Testing eleven moments of four fermion modes

The c are fermion operators, and n = c†c. Does any state have these means?
  (a) ⟨n₁⟩ = 0.5, ⟨n₃⟩ = 0.5, ⟨n₄⟩ = 0.5, ⟨n₁n₂⟩ = 0.45, ⟨n₁n₃⟩ = 0.05, ⟨n₁n₄⟩ = 0, ⟨n₂n₄⟩ = 0.05, ⟨n₃n₄⟩ = 0.45, ⟨c†₁c₄⟩ = 0, ⟨n₂c†₁c₄⟩ = −0.15, ⟨n₃c†₁c₄⟩ = −0.05
  (b) ⟨n₁⟩ = 0.88, ⟨n₃⟩ = 0.44, ⟨n₄⟩ = 0.44, ⟨n₁n₂⟩ = 0.16, ⟨n₁n₃⟩ = 0.36, ⟨n₁n₄⟩ = 0.36, ⟨n₂n₄⟩ = 0.04, ⟨n₃n₄⟩ = 0.04, ⟨c†₁c₄⟩ = −0.2, ⟨n₂c†₁c₄⟩ = −0.08, ⟨n₃c†₁c₄⟩ = −0.12
  (c) ⟨n₁⟩ = 0.76, ⟨n₃⟩ = 0.44, ⟨n₄⟩ = 0.56, ⟨n₁n₂⟩ = 0.04, ⟨n₁n₃⟩ = 0.36, ⟨n₁n₄⟩ = 0.36, ⟨n₂n₄⟩ = 0.16, ⟨n₃n₄⟩ = 0.04, ⟨c†₁c₄⟩ = −0.2, ⟨n₂c†₁c₄⟩ = −0.08, ⟨n₃c†₁c₄⟩ = −0.12
  (d) ⟨n₁⟩ = 0.3, ⟨n₃⟩ = 0.2, ⟨n₄⟩ = 0.8, ⟨n₁n₂⟩ = 0, ⟨n₁n₃⟩ = 0.1, ⟨n₁n₄⟩ = 0.3, ⟨n₂n₄⟩ = 0.6, ⟨n₃n₄⟩ = 0.1, ⟨c†₁c₄⟩ = 0.3, ⟨n₂c†₁c₄⟩ = 0.4, ⟨n₃c†₁c₄⟩ = 0.2

(a) For A = x₁·n₁c₂ + x₂·c†₁c₄c₂ + x₃·n₃c₂ + x₄·n₄c₂ with real x, every state has ⟨A†A + AA†⟩ = xᵀMx ≥ 0 (the T2 condition). Here Mᵢⱼ is the real part of ⟨Oᵢ†Oⱼ + OⱼOᵢ†⟩, for the operators O in A. The given means are real, so the adjoint of each operator has the same mean:
  M₁₁ = ⟨n₁⟩; M₁₂ = ⟨n₂c†₁c₄⟩; M₁₃ = ⟨n₁n₃⟩; M₁₄ = ⟨n₁n₄⟩
  M₂₂ = ⟨n₁⟩ − ⟨n₁n₂⟩ − ⟨n₁n₄⟩ + ⟨n₂n₄⟩; M₂₃ = ⟨n₃c†₁c₄⟩; M₂₄ = ⟨c†₁c₄⟩ − ⟨n₂c†₁c₄⟩
  M₃₃ = ⟨n₃⟩; M₃₄ = ⟨n₃n₄⟩
  M₄₄ = ⟨n₄⟩
With the given numbers, M = [[0.5, −0.15, 0.05, 0], [−0.15, 0.1, −0.05, 0.15], [0.05, −0.05, 0.5, 0.45], [0, 0.15, 0.45, 0.5]]. No principal 2 × 2 minor is negative. Completing squares,
  20xᵀMx = (1/10)(10x₁ − 3x₂ + x₃)² + (1/10)(3x₂ + 9x₃ + 10x₄)² + (1/5)(x₂ − 17x₃)² − 56x₃².

The squared forms are independent, so a negative coefficient makes xᵀMx negative for some x, and no state has these means. For example, A = n₃c₂ − n₄c₂ + c†₁c₄c₂ demands ⟨n₁⟩ + ⟨n₃⟩ + ⟨n₄⟩ − 2⟨c†₁c₄⟩ − ⟨n₁n₂⟩ − ⟨n₁n₄⟩ + ⟨n₂n₄⟩ − 2⟨n₃n₄⟩ + 2⟨n₂c†₁c₄⟩ + 2⟨n₃c†₁c₄⟩ ≥ 0, but 0.5 + 0.5 + 0.5 − 0.45 + 0.05 − 2·0.45 + 2·(−0.15) + 2·(−0.05) = −0.2.

(b) With the given numbers, M = [[0.88, −0.08, 0.36, 0.36], [−0.08, 0.4, −0.12, −0.12], [0.36, −0.12, 0.44, 0.04], [0.36, −0.12, 0.04, 0.44]]. Completing squares,
  25xᵀMx = (1/10)(−2x₁ + 10x₂ − 3x₃ − 3x₄)² + (1/15)(18x₁ + 7x₃ + 7x₄)² + (1/246)(41x₃ − 19x₄)² + (220/41)x₄².

No square has a negative coefficient, which proves nothing by itself. But the means are those of 2|1100⟩ + 3|1010⟩ + 3|1001⟩ − |0110⟩ + |0101⟩ + |0011⟩ (created in the order of the modes), of squared norm 25.

(c) With the given numbers, M = [[0.76, −0.08, 0.36, 0.36], [−0.08, 0.52, −0.12, −0.12], [0.36, −0.12, 0.44, 0.04], [0.36, −0.12, 0.04, 0.56]]. Completing squares,
  25xᵀMx = (1/11)(9x₁ − 3x₂ + 11x₃ + x₄)² + (1/187)(30x₁ − 10x₂ + 51x₄)² + (1/1972)(116x₁ + 35x₂)² + (1279/116)x₂².

The means pass, and are those of |1100⟩ + 3|1010⟩ + 3|1001⟩ − |0110⟩ + 2|0101⟩ + |0011⟩, of squared norm 25.

(d) With the given numbers, M = [[0.3, 0.4, 0.1, 0.3], [0.4, 0.6, 0.2, −0.1], [0.1, 0.2, 0.2, 0.1], [0.3, −0.1, 0.1, 0.8]]. Completing squares,
  10xᵀMx = (1/2)(x₁ + 2x₂ + 2x₃ + x₄)² + (1/4)(3x₁ + 4x₂ − 2x₄)² + (1/4)(x₁ + 16x₄)² − (115/2)x₄².

No state has these means: A = 2n₁c₂ − n₄c₂ − c†₁c₄c₂ demands 5⟨n₁⟩ + ⟨n₄⟩ + 2⟨c†₁c₄⟩ − ⟨n₁n₂⟩ − 5⟨n₁n₄⟩ + ⟨n₂n₄⟩ − 6⟨n₂c†₁c₄⟩ ≥ 0, but 5·0.3 + 0.8 + 2·0.3 − 5·0.3 + 0.6 − 6·0.4 = −0.4.